The anatomy of a DQG certificate for acrylamide (C₃H₅NO), (12e, 11o)

The model geometry is planar Cs, with these bond lengths in Å: C1–C2 1.32; C2–C3 1.49; C3–N 1.36; C3–O 1.21; C1–H1 1.08; C1–H2 1.08; C2–H3 1.08; N–H4 1.01; N–H5 1.00. Angles: C3–C2–C1 121°, N–C3–C2 114°, O–C3–C2 124°, H3–C2–C1 122°, H1–C1–C2 120°, H2–C1–C2 123°, H4–N–C3 119°, H5–N–C3 123°. Dihedrals: N–C3–C2–C1 180°, C3–C2–C1–H1 0°, H4–N–C3–C2 180°. H is the Coulomb Hamiltonian of 12 electrons in the 11 natural orbitals of a ¹A′ CASSCF/def2-SVP solution, with 13 inner orbitals (13 a′) kept full. This finite model is defined by its integrals in double precision, and its lower bounds say nothing about the continuum.

Orbitals (Cs labels; main atomic weights):
1 (a″): π(C3–N); N 2p 84%, C3 2p 14%
2 (a′): σ(N–H5); N 2p 43%, H5 1s 33%
3 (a′): σ(C1–H2); H2 1s 44%, C1 2p 41%
4 (a′): σ(C3–O); O 2p 58%, C3 2p 22%
5 (a″): π(C3–O); O 2p 66%, C3 2p 25%
6 (a″): π(C1–C2); C2 2p 48%, C1 2p 46%
7 (a″): π*(C1–C2); C1 2p 50%, C2 2p 36%
8 (a″): π*(C–C, C–N, C–O); C3 2p 50%, O 2p 21%
9 (a′): σ*(C3–O); C3 2p 24%, C3 2s 22%, O 2p 22%, non-valence 10%
10 (a′): σ*(C1–H2); H2 1s 53%, C1 2p 25%
11 (a′): σ*(N–H5); H5 1s 52%, N 2p 23%

The determinant Φ with occupations |22222200000⟩ lies at −245.6358 hartree. E is H's lowest singlet eigenvalue, in millihartree (mEh) from there, and −E will be called the correlation energy. Which spin and symmetry blocks of the D, Q and G conditions carry the lower bound, and which squares hold its slack?

Energy bounds are rounded outwards (lower ones down, upper ones up). The gaps and percentages that follow come from the printed numbers, except the channels' shares in Φ and Ψ, which are rounded to add up to 100%.

⟨H⟩ is linear in the one- and two-electron density matrices (the moments), so its minimum under conditions that every state obeys is a lower bound, here certified in interval arithmetic. The minimizing moments are called the optimum. With annihilators a, occupations n = a†a and their total N, ⟨B†B⟩ ≥ 0 for any linear combination B of monomials aa (D), a†a† (Q) or a†a (G). The moments are spin-invariant, and obey the sum rules ⟨X(N − 12)⟩ = ⟨XS_z⟩ = 0 for X = 1 or a†a. So the 12 electrons form 21 singlet and 45 triplet pairs, and the 10 holes 15 and 30. The singlet operators are P(p,q) = (a_p↑a_q↓ + a_q↑a_p↓)/√2, P(p,p) = a_p↑a_p↓ and C(p,q) = (a†_p↑a_q↑ + a†_p↓a_q↓)/√2, and the triplets are represented by R(p,q) = a_p↑a_q↑ and M(p,q) = a†_p↑a_q↓. Each condition thus splits into a singlet and a triplet channel, which are matrices with a row for each operator.

Full CI (30,592 ¹A′ functions) gives a state Ψ with the leading weights |22222200000⟩ 0.910, |22222020000⟩ 0.033, |22220202000⟩ 0.0091, |22022200020⟩ 0.0073, |22211201100⟩ 0.0066, |20222200002⟩ 0.0048 and occupations 1.997, 1.984, 1.982, 1.980, 1.954, 1.916, 0.088, 0.045, 0.020, 0.018, 0.017. Ψ proves E ≤ −131.41 and is numerically exact, so a lower bound's gap to that is its own slack. DQG gives E ≥ −139.73 in 3.7 s, a gap of 8.32 mEh, or 6.3% of the correlation energy.

The multipliers found write H − L = Σ w B†B, with L the bound and w ≥ 0 in mEh, up to the sum rules and the spin average. So in Φ the squares add up to −L = 139.73 mEh. These are the largest, with the leading terms of each normalized B (all such details are uncertified).
block | terms of B that annihilate Φ | its other terms | w | ⟨B†B⟩ in Φ | product
G singlet A′ | 0.71 C(4,9) − 0.27 C(2,11) + 0.22 C(5,8) + … | −0.20 C(3,3) + 0.15 C(4,4) + 0.12 C(5,5) − 0.11 C(2,2) + 0.10 C(8,5) + … | 1314 | 0.019 | 25.0
G singlet A′ | 0.38 C(11,11) + 0.37 C(4,9) − 0.28 C(9,9) + … | 0.34 C(2,2) − 0.25 C(4,4) − 0.23 C(5,5) + 0.14 C(1,1) + 0.07 C(8,5) + … | 2125 | 0.010 | 21.3
G singlet A′ | 0.94 C(3,10) + … | 0.12 C(3,3) − 0.11 C(6,6) + 0.09 C(10,3) − 0.05 C(7,6) − 0.04 C(2,2) + … | 903 | 0.011 | 9.93
G singlet A′ | 0.79 C(2,11) + 0.31 C(4,11) − 0.26 C(2,9) + … | −0.20 C(2,2) + 0.11 C(3,3) + 0.07 C(11,2) + 0.05 C(4,4) + 0.04 C(5,5) + … | 983 | 0.0083 | 8.16
That is 46% of the sum.

In Ψ they add up to the gap, and the bound would be exact if every B annihilated Ψ. These are the largest there.
block | terms of B that annihilate Φ | its other terms | w | ⟨B†B⟩ in Ψ | product
G singlet A′ | 0.38 C(11,11) + 0.37 C(4,9) − 0.28 C(9,9) + … | 0.34 C(2,2) − 0.25 C(4,4) − 0.23 C(5,5) + 0.14 C(1,1) + 0.07 C(8,5) + … | 2125 | 0.00035 | 0.744
G singlet A″ | 0.77 C(3,6) + 0.43 C(7,10) − 0.28 C(6,3) + … | none above 0.01 | 142 | 0.0049 | 0.696
G singlet A′ | 0.71 C(4,9) − 0.27 C(2,11) + 0.22 C(5,8) + … | −0.20 C(3,3) + 0.15 C(4,4) + 0.12 C(5,5) − 0.11 C(2,2) + 0.10 C(8,5) + … | 1314 | 0.00038 | 0.499
G singlet A′ | 0.84 C(1,8) + 0.35 C(1,7) + 0.17 C(5,8) + … | 0.16 C(4,4) − 0.07 C(2,2) − 0.05 C(5,5) − 0.05 C(1,1) + 0.04 C(8,1) + … | 204 | 0.0020 | 0.408
That is 28% of the sum.

Each channel's share of those two sums, over all its squares before rounding, and the bound without it:
channel | rows | in Φ | in Ψ | E ≥ without it | factor on the gap
D singlet | 66 | 7% | 5% | −142.49 | ×1.33
D triplet | 55 | < 1% | 5% | −140.18 | ×1.05
Q singlet | 66 | 11% | 10% | −145.64 | ×1.71
Q triplet | 55 | < 1% | 4% | −140.84 | ×1.13
G singlet | 121 | 62% | 59% | −1318 | ×143
G triplet | 121 | 20% | 17% | −153.5 | ×2.66

Without the G singlet, the optimum violates G, for example on orbitals 1 [π(C3–N)], 6 [π(C1–C2)] and 7 [π*(C1–C2)]. Take B₁ = a†₁↑a₇↑ and B₂ = a†₁↑a₆↑.
rounded mean of | Ψ | optimum
B₁†B₁ = (1−n₁↑)n₇↑ = n₇↑ − n₁↑n₇↑ | 0.000 | −0.007
B₂†B₂ = (1−n₁↑)n₆↑ = n₆↑ − n₁↑n₆↑ | 0.001 | −0.023
B₁†B₂ = (1 − n₁↑)a†₇↑a₆↑ | 0.000 | −0.097
The last column's −0.023 for B₂ is already impossible, and the cross term makes it worse. For B = B₁ + B₂, ⟨B†B⟩ = −0.007 − 0.023 − 2×0.097 = −0.224, against 0.001 in Ψ.

Without the G triplet, the optimum violates G, for example on orbitals 3 [σ(C1–H2)] and 6 [π(C1–C2)]. Take B₁ = a†₆↑a₆↓ and B₂ = a†₃↑a₃↓.
rounded mean of | Ψ | optimum
B₁†B₁ = (1−n₆↑)n₆↓ = n₆↓ − n₆↑n₆↓ | 0.003 | −0.001
B₂†B₂ = (1−n₃↑)n₃↓ = n₃↓ − n₃↑n₃↓ | 0.001 | −0.003
B₁†B₂ = a†₆↓a₆↑a†₃↑a₃↓ = a†₃↑a†₆↓a₆↑a₃↓ | −0.001 | −0.007
The last column's −0.003 for B₂ is already impossible, and the cross term makes it worse. For B = B₁ + B₂, ⟨B†B⟩ = −0.001 − 0.003 − 2×0.007 = −0.018, against 0.002 in Ψ.

Without the Q singlet, the optimum violates Q, for example on orbitals 3 [σ(C1–H2)], 6 [π(C1–C2)] and 7 [π*(C1–C2)]. Take B₁ = a†₇↑a†₇↓, B₂ = a†₆↑a†₆↓ and B₃ = a†₃↑a†₃↓.
rounded mean of | Ψ | optimum
B₁†B₁ = (1−n₇↑)(1−n₇↓) = 1 − n₇↑ − n₇↓ + n₇↑n₇↓ | 0.949 | 0.938
B₂†B₂ = (1−n₆↑)(1−n₆↓) = 1 − n₆↑ − n₆↓ + n₆↑n₆↓ | 0.039 | 0.038
B₃†B₃ = (1−n₃↑)(1−n₃↓) = 1 − n₃↑ − n₃↓ + n₃↑n₃↓ | 0.008 | 0.010
B₁†B₂ = a₇↓a₇↑a†₆↑a†₆↓ = a†₆↑a†₆↓a₇↓a₇↑ | −0.181 | −0.189
B₁†B₃ = a₇↓a₇↑a†₃↑a†₃↓ = a†₃↑a†₃↓a₇↓a₇↑ | −0.013 | −0.072
B₂†B₃ = a₆↓a₆↑a†₃↑a†₃↓ = a†₃↑a†₃↓a₆↓a₆↑ | 0.003 | −0.005
For B = B₁ + 3B₂ + 3B₃, the last column gives ⟨B†B⟩ = 0.938 + 9×0.038 + 9×0.010 − 6×0.189 − 6×0.072 − 18×0.005 = −0.286, against 0.262 in Ψ.

Without the D singlet, the optimum violates D, for example on orbitals 6 [π(C1–C2)], 7 [π*(C1–C2)] and 10 [σ*(C1–H2)]. Take B₁ = a₆↓a₆↑, B₂ = a₇↓a₇↑ and B₃ = a₁₀↓a₁₀↑.
rounded mean of | Ψ | optimum
B₁†B₁ = n₆↑n₆↓ | 0.955 | 0.953
B₂†B₂ = n₇↑n₇↓ | 0.037 | 0.036
B₃†B₃ = n₁₀↑n₁₀↓ | 0.008 | 0.009
B₁†B₂ = a†₆↑a†₆↓a₇↓a₇↑ | −0.181 | −0.187
B₁†B₃ = a†₆↑a†₆↓a₁₀↓a₁₀↑ | −0.003 | −0.019
B₂†B₃ = a†₇↑a†₇↓a₁₀↓a₁₀↑ | 0.002 | −0.012
For B = B₁ + 4B₂ + 3B₃, the last column gives ⟨B†B⟩ = 0.953 + 16×0.036 + 9×0.009 − 8×0.187 − 6×0.019 − 24×0.012 = −0.288, against 0.201 in Ψ.

Without the Q triplet, the optimum violates Q, for example on orbitals 1 [π(C3–N)], 7 [π*(C1–C2)] and 8 [π*(C–C, C–N, C–O)]. Take B₁ = a†₁↑a†₇↑ and B₂ = a†₁↑a†₈↑.
rounded mean of | Ψ | optimum
B₁†B₁ = (1−n₁↑)(1−n₇↑) = 1 − n₁↑ − n₇↑ + n₁↑n₇↑ | 0.0010 | 0.0016
B₂†B₂ = (1−n₁↑)(1−n₈↑) = 1 − n₁↑ − n₈↑ + n₁↑n₈↑ | 0.0006 | 0.0002
B₁†B₂ = −(1 − n₁↑)a†₈↑a₇↑ | −0.0005 | −0.0016
In the last column the cross term's size exceeds the Cauchy–Schwarz limit √(0.0016×0.0002) = 0.0006. For B = B₁ + B₂, ⟨B†B⟩ = 0.0016 + 0.0002 − 2×0.0016 = −0.0014, against 0.0006 in Ψ.

Dropping a single symmetry block of G gives these lower bounds, and factors on the gap.
symmetry | rows | singlet | triplet
A′ | 61 | −1315 (×142) | −153.3 (×2.63)
A″ | 60 | −146.05 (×1.76) | −139.82 (×1.01)